Exactly solvable pieces for the spin-1/2 Heisenberg model on the ruby lattice with the short diagonals of its hexagons, J = (1, 1, 1)

Spins 1/2 sit on the infinite ruby lattice with the short diagonals of its hexagons. Its 2D cell has six sites (A1 to A6), and A2(1,0) is A2 shifted by (1,0) cells. Each cell's 18 bonds form three symmetry classes:
class 1, J₁ = 1: A1–A2(1,0), A1–A4(1,−1), A2–A4(0,−1), A3–A5(0,−1), A3–A6(1,−1), A5–A6(1,0) (making triangles)
class 2, J₂ = 1: A1–A3, A1–A5, A2–A3, A2–A6, A4–A5, A4–A6 (making hexagons)
class 3, J₃ = 1: A1–A2, A1–A4, A2–A4, A3–A5, A3–A6, A5–A6 (short diagonals, making triangles)
H = Σ J Sᵢ·Sⱼ counts each bond once, with ħ = 1. Bound the ground-state energy per site, e.

Let cₖ be the mean of ⟨S·S⟩ over class k. The classes have 1, 1 and 1 bonds per site, so e = c₁ + c₂ + c₃. An operator inequality on a small piece, averaged over its symmetry copies, constrains c₁, c₂ and c₃ in any state. Minimizing e under such constraints gives a lower bound. A piece's sites are numbered as listed, and a sum of spins shares its letter with its quantum number.

Single bonds allow −3/4 ≤ c₁, c₂, c₃ ≤ 1/4, so e ≥ −9/4, with the optimum c = (−3/4, −3/4, −3/4).

Stars.
(a) On the six-arm star {A1, A2, A3, A4, A5, A2(1,0), A4(1,−1)}, K = S₂+…+S₇ and T = S₁+K give S₁·K = (1/2)T(T+1) − (1/2)K(K+1) − 3/8, with minimum −2 at (K, T) = (3, 5/2) (next −3/2 at (2, 3/2), then −1 at (1, 1/2)). Its bonds 1–6, 1–7 (class 1), 1–3, 1–5 (class 2) and 1–2, 1–4 (class 3) give 2c₁ + 2c₂ + 2c₃ ≥ −2, which the last optimum's −9/2 violates.
By (a), e = (1/2)(2c₁ + 2c₂ + 2c₃) ≥ −1, now at c = (−1/2, −1/4, −1/4).

Simplices.
(b) On the triangle {A1, A2(1,0), A4(1,−1)}, T = S₁+S₂+S₃ gives S₁·S₂ + S₁·S₃ + S₂·S₃ = (1/2)T(T+1) − 9/8, with minimum −3/4 at T = 1/2 (next 3/4 at 3/2). Its three bonds of class 1 give 3c₁ ≥ −3/4, which the last optimum's −3/2 violates.
(c) The triangle {A1, A2, A3} has the levels of (b). Its bonds 1–3, 2–3 (class 2) and 1–2 (class 3) give 2c₂ + c₃ ≥ −3/4, which the last optimum's −3/4 just meets.
(d) The triangle {A1, A2, A4} has the levels of (b). Its three bonds of class 3 give 3c₃ ≥ −3/4, which the last optimum's −3/4 just meets.
By (b), (c) and (d), e = (1/3)(3c₁) + (1/2)(2c₂ + c₃) + (1/6)(3c₃) ≥ −1/4 − 3/8 − 1/8 = −3/4, now at c = (−1/4, −1/4, −1/4).

Complete multipartite pieces gain nothing, as c = (−1/4, −1/4, −1/4) still satisfies both inequalities kept for these pieces: 2c₁ + 2c₂ ≥ −2, from equal weights on the square {A1, A6(1,0), A5, A2(1,0)} (opposite corners first); and 4c₂ + 4c₃ ≥ −2, from equal weights on the square pyramid {A1, A2, A5, A3, A4}.

Pieces with weighted inner bonds.
(e) On the 7-site piece {A1, A2(1,0), A4(1,−1), A2, A5, A3, A4}, K = S₂+S₃, L = S₄+S₅, M = S₆+S₇, N = L+M, P = K+N and T = S₁+P give 4S₁·P + L·M + 2S₂·S₃ = 2T(T+1) − 2P(P+1) + (1/2)N(N+1) − (1/2)M(M+1) − (1/2)L(L+1) + K(K+1) − 3, with minimum −13/2 at (K, L, M, N, P, T) = (0, 1, 1, 1, 1, 1/2), (0, 1, 1, 2, 2, 3/2), (1, 1, 1, 1, 2, 3/2) and (1, 1, 1, 2, 3, 5/2) (next −11/2). Its three class-1, four class-2 and four class-3 bonds, counted with their weights, give 10c₁ + 10c₂ + 10c₃ ≥ −13/2, which the last optimum's −15/2 violates.
By (e), e = (1/10)(10c₁ + 10c₂ + 10c₃) ≥ −13/20, now at c = (−3/20, −1/4, −1/4).

Trial states give upper bounds.
Point the spins in a plane, with A1 at 0°, A2 at 120°, A3 at 240°, A4 at 240°, A5 at 120°, A6 at 0° in every cell. Then c₁ = (1/4)cos 120°, c₂ = (1/4)cos 120° and c₃ = (1/4)cos 120°, so e ≤ −3/8 = −0.375.
Or isolate the octahedron {A1, A6, A2, A5, A3, A4}, repeated in every cell. Rotation-averaged ground states make all other bonds vanish. On {A1, A6, A2, A5, A3, A4}, K = S₁+S₂, L = S₃+S₄, M = S₅+S₆ and T = K+L+M give K·L + K·M + L·M = (1/2)T(T+1) − (1/2)M(M+1) − (1/2)L(L+1) − (1/2)K(K+1), with minimum −3 at (K, L, M, T) = (1, 1, 1, 0). So e ≤ (−3)/6 = −1/2 = −0.5.

Each row keeps the pieces above it, except in the last column. Gaps run from the exact fractions above to the −1/2 of the product of pieces, relative to its magnitude.
pieces added | inequalities kept for these pieces (the strongest for each left side) | e ≥ | gap | e ≥ from these and single bonds
single bonds | 6 | −2.2500 | 350% | −2.2500
stars | 16 | −1.0000 | 100% | −1.0000
simplices | 3 | −0.7500 | 50% | −0.7500
complete multipartite pieces | 2 | −0.7500 | 50% | −1.2500
pieces with weighted inner bonds | 75 | −0.6500 | 30% | −0.6500
The last column also rests on:
  for complete multipartite pieces, e = c₁ + (1/4)(4c₂ + 4c₃) ≥ −3/4 − 1/2 = −5/4
Of the inequalities kept in all rows together, 89 aren't printed above, as no bound in the table needs them.

So −0.6500 ≤ e ≤ −0.5000. With e ≤ −1/2, single bonds and the lettered inequalities force −0.250 ≤ c₁ ≤ 0.000; −0.500 ≤ c₂ ≤ 0.000; c₃ ≥ −0.250.

Varying J₃ alone also uses:
  5c₁ + 4c₂ + c₃ ≥ −5/2, from weights 2 (1–2, 1–3, 1–4, 1–5) and 1 (2–3, 4–5) on the bow tie {A1, A3, A5, A2(1,0), A4(1,−1)}
  5c₁ + 6c₂ + 4c₃ ≥ −13/4, from weights 2 (1–2, 1–3, 1–4, 1–5, 1–6, 1–7) and 1 (2–3, 4–5, 6–7) on the three-triangle windmill {A1, A2, A3, A4, A5, A2(1,0), A4(1,−1)}
The bound is then a broken line:
J₃ | optimal c | e ≥
0 to 3/10 | (−3/20, −1/2, 1/4) | −13/20 + (1/4)J₃
3/10 to 1/2 | (−1/5, −3/8, 0) | −23/40
1/2 to 2/3 | (−1/4, −3/10, −1/20) | −11/20 − (1/20)J₃
2/3 to 1 | (−1/4, −1/5, −1/5) | −9/20 − (1/5)J₃
1 to 2 | (−3/20, −1/4, −1/4) | −2/5 − (1/4)J₃